A ground-state bootstrap for a spin-½ chain with XXX, XXZ and ZXX terms

Each site n ∈ ℤ has a spin ½, with Pauli matrices Xₙ, Yₙ, Zₙ, and

H = Σₙ [XₙXₙ₊₁Xₙ₊₂ + XₙXₙ₊₁Zₙ₊₂ + ZₙXₙ₊₁Xₙ₊₂].

Without a trial state, bound ⟨XₙXₙ₊₁Zₙ₊₂⟩ and the energy per site, e, in every translation-invariant ground state.

Bounds are rounded outwards (lower ones down, upper ones up). Widths and percentages come from the printed bounds.

A ground state is stationary and no local operator A can lower its energy, so ⟨[H, A]⟩ = 0 and ⟨A†[H, A]⟩ ≥ 0. Here

[H, Xₙ] = 2i(Xₙ₋₂Xₙ₋₁Yₙ + YₙXₙ₊₁Xₙ₊₂),
[H, Yₙ] = 2i(−Xₙ₋₂Xₙ₋₁Xₙ + Xₙ₋₂Xₙ₋₁Zₙ + Zₙ₋₂Xₙ₋₁Zₙ + Xₙ₋₁ZₙXₙ₊₁ + Xₙ₋₁ZₙZₙ₊₁ + Zₙ₋₁ZₙXₙ₊₁ − XₙXₙ₊₁Xₙ₊₂ + ZₙXₙ₊₁Xₙ₊₂ + ZₙXₙ₊₁Zₙ₊₂),
[H, Zₙ] = 2i(−Xₙ₋₂Xₙ₋₁Yₙ − Zₙ₋₂Xₙ₋₁Yₙ − Xₙ₋₁YₙXₙ₊₁ − Xₙ₋₁YₙZₙ₊₁ − Zₙ₋₁YₙXₙ₊₁ − YₙXₙ₊₁Xₙ₊₂ − YₙXₙ₊₁Zₙ₊₂).

A semidefinite program over locally translation-invariant density matrices on three spins gives only ⟨XₙXₙ₊₁Zₙ₊₂⟩ ≥ −1. Each line adds one equation, or the real part of one inequality, rescaled and with its strings translated to the origin. It was picked for its gain and brevity, from up to 12 violated ones tried at that step. Its value at the previous optimum and the program's new bound follow. Any last steps that gained almost nothing are left out.
- A = Y₁: ⟨2X₁X₂X₃ − X₁X₂Z₃ − X₁Z₂X₃ − X₁Z₂Z₃ − Z₁X₂X₃ − 2Z₁X₂Z₃ − Z₁Z₂X₃⟩ = 0 (was 1.00), and still ⟨XₙXₙ₊₁Zₙ₊₂⟩ ≥ −1.
- A = X₁X₂ + 2Z₁X₂ − Z₁Z₂: ⟨5X₁X₂X₃ + 2X₁X₂Z₃ + 8Z₁X₂X₃ − 2Z₁X₂Z₃⟩ ≤ 0 (was 6.00), and now ⟨XₙXₙ₊₁Zₙ₊₂⟩ ≥ −0.974.

Starting afresh from ⟨XₙXₙ₊₁Zₙ₊₂⟩ ≤ 1:
- A = Z₂ + 3iY₁Z₂: ⟨21X₁X₂X₃ + 32X₁X₂Z₃ − 3X₁Z₂X₃ + 3X₁Z₂Z₃ + 8Z₁X₂X₃ − 3Z₁Z₂X₃⟩ ≤ 0 (was 32.00), and now ⟨XₙXₙ₊₁Zₙ₊₂⟩ ≤ 0.675.
- A = 2X₁X₂ + 2X₁Z₂ − Z₁Z₂: ⟨3X₁X₂X₃ + 10X₁X₂Z₃ + X₁Z₂X₃ − X₁Z₂Z₃ + 4Z₁X₂X₃ − 4Z₁X₂Z₃ + Z₁Z₂X₃⟩ ≤ 0 (was 5.21), and now ⟨XₙXₙ₊₁Zₙ₊₂⟩ ≤ 0.522.
- A = Y₁: ⟨2X₁X₂X₃ − X₁X₂Z₃ − X₁Z₂X₃ − X₁Z₂Z₃ − Z₁X₂X₃ − 2Z₁X₂Z₃ − Z₁Z₂X₃⟩ = 0 (was −2.41), and now ⟨XₙXₙ₊₁Zₙ₊₂⟩ ≤ 0.468.
- A = X₂ + Z₂ + 2iY₁Z₂: ⟨9X₁X₂X₃ + 16X₁X₂Z₃ + X₁Z₂X₃ + X₁Z₂Z₃ + 4Z₁X₂X₃ − 2Z₁X₂Z₃ − 3Z₁Z₂X₃⟩ ≤ 0 (was 1.18), and now ⟨XₙXₙ₊₁Zₙ₊₂⟩ ≤ 0.454.

Starting afresh from e ≤ 2.237:
- A = Z₁Z₂: ⟨X₁X₂X₃ + X₁X₂Z₃ + Z₁X₂X₃⟩ ≤ 0 (was 2.24), and now e ≤ 0.001.

The state may be averaged over complex conjugation and over the Pauli strings that commute with H, which settles many equations. With the remaining ones that fit the window (for single strings A within it), and the inequalities of all A on k adjacent spins, the bounds are as follows. Widths are those of e, relative to the estimate |e| ≈ 1.48323 from the trial state below.

spins | k | equations | ⟨XₙXₙ₊₁Zₙ₊₂⟩ | e | width / |e| | time
3 | 2 | 1 | −0.972 to 0.408 | −2.237 to 0.001 | 151% | 0.1 s
4 | 2 | 1 | −0.693 to 0.318 | −1.625 to 0.001 | 110% | 0.09 s
5 | 3 | 2 | −0.563 to −0.079 | −1.528 to −0.527 | 67% | 0.3 s
6 | 4 | 28 | −0.519 to −0.256 | −1.528 to −0.852 | 46% | 6 s

A matrix-product state of bond dimension 32 has ⟨XₙXₙ₊₁Zₙ₊₂⟩ = −0.3823 and proves e ≤ −1.48323. On six spins:

conditions | ⟨XₙXₙ₊₁Zₙ₊₂⟩
equations only | −0.555 to 0.555
equations, k = 1 | −0.555 to 0.505
equations, k = 2 | −0.555 to 0.253
equations, k = 3 | −0.552 to −0.119
equations, k = 4 | −0.519 to −0.256
e ≤ −1.48323 only | −0.515 to −0.333
equations, k = 4, e ≤ −1.48323 | −0.449 to −0.377

The interval from commutators, of width 0.263, is 1.4 times wider than the one from the trial energy, of width 0.182. On six spins positivity alone gives e ≥ −1.528, and commutators add nothing to these digits. Without a trial state, the best bounds are −0.519 ≤ ⟨XₙXₙ₊₁Zₙ₊₂⟩ ≤ −0.256 and −1.528 ≤ e ≤ −0.852. They come from the first table's row for six spins. The programs' certificates are not printed.